Magnetization steps of spins 1 on a triangular prism with all its sides capped

All 9 sites have spin s = 1. H = Σ J Sᵢ·Sⱼ over 21 bonds:
J = 4 on 1–4, 1–7, 1–9, 2–5, 2–7, 2–8, 3–6, 3–8, 3–9, 4–7, 4–9, 5–7, 5–8, 6–8, 6–9
J = 3 on 1–2, 1–3, 2–3, 4–5, 4–6, 5–6
Bound the lowest energy E(S) of each total spin. With M the total Sᶻ, which M are provably the ground state's in H − hM?

Bounds on E(S) are rounded outwards (lower ones down, upper ones up). Gaps, steps and percentages come from the printed numbers.

The polarized state has E(9) = 6×3 + 15×4 = 78. A magnon Σ uᵢS⁻ᵢ lowers this by ε if εuᵢ = Σⱼ J sⱼ(uᵢ − uⱼ). Here Σⱼ J sⱼ is 18 on {1…6} and 16 on {7,8,9}, which leads to ε(ε − 16)(ε − 24)(ε − 25)²(ε² − 33ε + 240)² = 0. The largest ε is 25 (2-fold). With each spin split into 2s spins 1/2, magnons are bosons whose hard cores and SᶻSᶻ repulsion (J > 0) only raise the energy, so E(9 − k) ≥ 78 − 25k, and ε is the saturation field. A mode with this ε has u = 1 on {1,5} and −1 on {2,4}, and 0 elsewhere.

For S = 3, split H − 8M into solvable pieces, whose minima add up to a lower bound. S(A) sums the spins on the sites A. M′ is a piece's own M:
  0.5 S(1,2,3)² is least at spin 0: 0.5×0 = 0; likewise S(4,5,6)²
  S(1,2,7)² − 2M′ is least at spin 0: 0 − 2×0 = 0; likewise S(1,3,9)², S(2,3,8)², S(4,5,7)², S(4,6,9)² and S(5,6,8)²
  S(1,4,7)² − 2M′ is least at spin 0: 0 − 2×0 = 0; likewise S(1,4,9)², S(2,5,7)², S(2,5,8)², S(3,6,8)² and S(3,6,9)²
Bonds in several pieces get their full J: 2 + 1 = 3 on 1–2; 2×2 = 4 on 1–4, 1–7 (and bonds equivalent by symmetry). The pieces' fields total 4×2 = 8 on every site. Subtract the squares' s(s+1) terms, 78. The sum is −78, so at M = S, E(S) ≥ −78 + 8S.

A moment bound minimizes ⟨H⟩ requiring only ⟨O†O⟩ ≥ 0 for spin polynomials O of a given degree (at degree 3, scalars and vectors on connected sites), and that S² acts as S(S+1) in the moments used. From degree 2 it also uses two facts about a sector's lowest state: ⟨[H, Sᵢ·Sⱼ×Sₖ]⟩ = 0, and ⟨[O, [H, O]]⟩ ≥ 0 for O = Σ c Sᵢ·Sⱼ. At S = 3 the sizes are 6 (<0.1 s), 80 (0.1 s) and 622 (1 s) moments. Certified bounds on E(S), with the pieces retuned for each S:
S | multiplets | magnons ≥ | pieces ≥ | degree 1 ≥ | degree 2 ≥ | degree 3 ≥ | trial ≤
8 | 8 | 53.00 | 51.00 | 31.49 | 51.99 | 52.99 | 53.00
7 | 36 | 28.00 | 24.00 | 9.54 | 28.93 | 29.91 | 30.54
6 | 111 | 3.00 | −1.72 | −9.59 | 8.75 | 9.81 | 10.33
5 | 258 | −22.00 | −20.00 | −25.88 | −8.54 | −7.47 | −6.44
4 | 468 | −47.00 | −37.00 | −39.33 | −22.87 | −21.92 | −21.02
3 | 672 | −72.00 | −54.00 | −49.95 | −34.24 | −33.34 | −32.86
2 | 750 | −97.00 | −62.00 | −57.74 | −42.65 | −41.62 | −40.58
1 | 603 | −122.00 | −70.00 | −62.67 | −48.10 | −46.91 | −45.90
0 | 232 | −147.00 | −78.00 | −64.51 | −50.58 | −49.15 | −48.68

Relative to the spectrum's width, about 78 + 48.68 = 126.68, the worst gaps to the trial energies are 78% for magnons (at S = 0), 23% for pieces (at S = 0), 17% for degree 1 (at S = 8), 1.7% for degree 2 (at S = 1) and 0.82% for degree 3 (at S = 2).

M = S is lowest wherever its trial energy − hS is below the lower bound − hS′ of every other spin S′. That proves these steps below saturation:
  M = 0 between h = 0 and −46.91 + 48.68 = 1.77
  M = 1 between h = −45.9 + 49.15 = 3.25 and −41.62 + 45.9 = 4.28
  M = 2 between h = −40.58 + 46.91 = 6.33 and −33.34 + 40.58 = 7.24
  M = 3 between h = −32.86 + 41.62 = 8.76 and −21.92 + 32.86 = 10.94
  M = 4 between h = −21.02 + 33.34 = 12.32 and −7.47 + 21.02 = 13.55
  M = 5 between h = −6.44 + 21.92 = 15.48 and 9.81 + 6.44 = 16.25
  M = 6 between h = 10.33 + 7.47 = 17.8 and 29.91 − 10.33 = 19.58
  M = 7 between h = 30.54 − 9.81 = 20.73 and 53 − 30.54 = 22.46
  M = 8 between h = 53 − 29.91 = 23.09 and 78 − 53 = 25
The widest of these, at 1/3 of the full M, spans 8.7% of the saturation field.